A sum of squares for the extended Hubbard model on a single bond

The operator cᵢσ removes an electron of spin σ, with nᵢσ = c†ᵢσcᵢσ and nᵢ = nᵢ↑ + nᵢ↓. Summing over both spins, over all sites and over the bond 1–2, H = −Σ t(c†ᵢσcⱼσ + h.c.) + Σ U nᵢ↑nᵢ↓ + Σ V nᵢnⱼ. There are N particles. Enclose the lowest eigenvalue E₀ for
  (a) t = 3; U = 2; V = 1; N = 2
  (b) t = 1; U = 4; V = 2; N = 2

Bounds are rounded outwards (lower ones down, upper ones up). Unless stated otherwise, percentages come from the rounded numbers as printed.

(a) The aim is to write the energy as a constant plus squares A†A, whose means cannot be negative. H is unchanged by complex conjugation, ↑ ↔ ↓ and the site permutation (1 2). Average the ground state over the group that these generate, and write ≃ between operators that then have equal means. Then H ≃ −12c†₁↑c₂↑ + 4n₁↑n₁↓ + 2n₁↑n₂↑ + 2n₁↑n₂↓. Take
  A₁ = n₁↑ + 3n₂↑ + 6n₂↓ − c†₁↓c₂↓ − 8c†₂↓c₁↓ − 3n₁↓n₂↑
    A₁†A₁ = n₁↑ + 64n₁↓ + 9n₂↑ + 37n₂↓ + 6n₁↑n₂↑ + 12n₁↑n₂↓ − 9n₁↓n₂↑ − 65n₁↓n₂↓ + 36n₂↑n₂↓ − 6n₁↑n₁↓n₂↑ − 36n₁↓n₂↑n₂↓ − (48c†₁↓c₂↓ + 9n₁↑c†₁↓c₂↓ + 24n₂↑c†₁↓c₂↓ + h.c.) ≃ 111n₁↑ − 96c†₁↑c₂↑ + 36n₁↑n₁↓ − 59n₁↑n₂↑ + 3n₁↑n₂↓ − 66n₁↑c†₁↓c₂↓ − 42n₁↑n₁↓n₂↑
  A₂ = c†₁↑c†₁↓ − c†₁↓c†₂↑ (a Q condition, as squares of pairs c†c† are called)
    A₂†A₂ = 2 − n₁↑ − 2n₁↓ − n₂↑ + n₁↑n₁↓ + n₁↓n₂↑ − (c†₁↑c₂↑ − n₁↓c†₁↑c₂↑ + h.c.) ≃ 2 − 4n₁↑ − 2c†₁↑c₂↑ + n₁↑n₁↓ + n₁↑n₂↓ + 2n₁↑c†₁↓c₂↓
  (Σn − 2) ≃ −2 + 4n₁↑, whose mean is 0
Let W = 4A₁†A₁ + 132A₂†A₂ + 21(Σn − 2), and compare it with the energy term by term:
operator | coefficient in W | in 72H
c†₁↑c₂↑ | 4·(−96) + 132·(−2) = −648 | −864
n₁↑n₁↓ | 4·36 + 132 = 276 | 288
n₁↑n₂↑ | 4·(−59) = −236 | 144
n₁↑n₂↓ | 4·3 + 132 = 144 | 144
n₁↑ | 4·111 + 132·(−4) + 21·4 = 0 | 0
n₁↑c†₁↓c₂↓ | 4·(−66) + 132·2 = 0 | 0
n₁↑n₁↓n₂↑ | 4·(−42) = −168 | 0
1 | 132·2 + 21·(−2) = 222 | 0
So 72H ≃ W − 222 − 216c†₁↑c₂↑ + 12n₁↑n₁↓ + 380n₁↑n₂↑ + 168n₁↑n₁↓n₂↑. As ⟨W⟩ ≥ 0 and products of n's have means in [0, 1] and the other terms in [−½, ½], E₀ ≥ (−222 − 108)/72 = −55/12 ≥ −4.5834.

For an upper bound, take the state (unnormalized; a ket lists its sites' occupations 0, ↑, ↓ or 2, and its own creation operators stand in the order of those sites, ↑ before ↓):
  |20⟩ + |↑↓⟩ − |↓↑⟩ + |02⟩ on sites 1 and 2, with ⟨c†₁↑c₂↑⟩ = ⟨c†₁↓c₂↓⟩ = 1/2, ⟨n₁↑n₁↓⟩ = ⟨n₂↑n₂↓⟩ = ⟨n₁↑n₂↓⟩ = ⟨n₁↓n₂↑⟩ = 1/4, ⟨n₁↑n₂↑⟩ = ⟨n₁↓n₂↓⟩ = 0
This gives −12·(1/2) = −6 from the hopping and 6·(1/4) = 3/2 from the interaction. So ⟨H⟩ = −9/2 = −4.5.

Hence −4.5834 ≤ E₀ ≤ −4.5, a gap of 1.4% of the energy that the trial state gains by hopping (6). Numerically (uncertified) E₀ ≈ −4.5208, so the lower bound has 75% of the slack. Of the unrounded lower bound's slack in the ground state, in shares rounded to add up, the squares in turn hold 26%, 5%, and the leftover terms 69%.

(b) Average as before. Then H ≃ −4c†₁↑c₂↑ + 8n₁↑n₁↓ + 4n₁↑n₂↑ + 4n₁↑n₂↓. Take
  A₁ = 7c†₂↑ − 8n₁↑c†₂↑ − 6n₁↓c†₂↑ − 4n₂↑c†₁↑ − n₂↓c†₂↑
    A₁†A₁ = 49 − 48n₁↑ − 48n₁↓ − 33n₂↑ − 13n₂↓ + 96n₁↑n₁↓ + 32n₁↑n₂↑ + 16n₁↑n₂↓ + 48n₁↓n₂↑ + 12n₁↓n₂↓ + 13n₂↑n₂↓ − 96n₁↑n₁↓n₂↑ − 16n₁↑n₂↑n₂↓ − 12n₁↓n₂↑n₂↓ − (4c†₁↑c₂↑ + 24n₁↓c†₁↑c₂↑ + 4n₂↓c†₁↑c₂↑ + h.c.) ≃ 49 − 142n₁↑ − 8c†₁↑c₂↑ + 109n₁↑n₁↓ + 44n₁↑n₂↑ + 64n₁↑n₂↓ − 56n₁↑c†₁↓c₂↓ − 124n₁↑n₁↓n₂↑
  A₂ = 4c†₁↓c†₂↑ − 7c†₂↑c†₂↓ (a Q condition)
    A₂†A₂ = 65 − 16n₁↓ − 65n₂↑ − 49n₂↓ + 16n₁↓n₂↑ + 49n₂↑n₂↓ − (28c†₁↓c₂↓ − 28n₂↑c†₁↓c₂↓ + h.c.) ≃ 65 − 130n₁↑ − 56c†₁↑c₂↑ + 49n₁↑n₁↓ + 16n₁↑n₂↓ + 56n₁↑c†₁↓c₂↓
  (Σn − 2) ≃ −2 + 4n₁↑, whose mean is 0
Let W = A₁†A₁ + A₂†A₂ + 68(Σn − 2):
operator | in W | in 20H
c†₁↑c₂↑ | −8 − 56 = −64 | −80
n₁↑n₁↓ | 109 + 49 = 158 | 160
n₁↑n₂↑ | 44 | 80
n₁↑n₂↓ | 64 + 16 = 80 | 80
n₁↑ | −142 − 130 + 68·4 = 0 | 0
n₁↑c†₁↓c₂↓ | −56 + 56 = 0 | 0
n₁↑n₁↓n₂↑ | −124 | 0
1 | 49 + 65 + 68·(−2) = −22 | 0
So 20H ≃ W + 22 − 16c†₁↑c₂↑ + 2n₁↑n₁↓ + 36n₁↑n₂↑ + 124n₁↑n₁↓n₂↑. Thus E₀ ≥ (22 − 8)/20 = 7/10 = 0.7.

For an upper bound, take the state:
  2|20⟩ + 3|↑↓⟩ − 3|↓↑⟩ + 2|02⟩ on sites 1 and 2, with ⟨c†₁↑c₂↑⟩ = ⟨c†₁↓c₂↓⟩ = 6/13, ⟨n₁↑n₁↓⟩ = ⟨n₂↑n₂↓⟩ = 2/13, ⟨n₁↑n₂↑⟩ = ⟨n₁↓n₂↓⟩ = 0, ⟨n₁↑n₂↓⟩ = ⟨n₁↓n₂↑⟩ = 9/26
This gives −4·(6/13) = −24/13 from the hopping and 8·(2/13) + 4·(9/26) = 34/13 from the interaction. So ⟨H⟩ = 10/13 ≤ 0.7693.

Hence 0.7 ≤ E₀ ≤ 0.7693, a gap of 3.8% of the energy that the trial state gains by hopping (1.846). Numerically E₀ ≈ 0.7639, so the lower bound has 92% of the slack. The squares hold 9%, 3%, and the leftover terms 88%.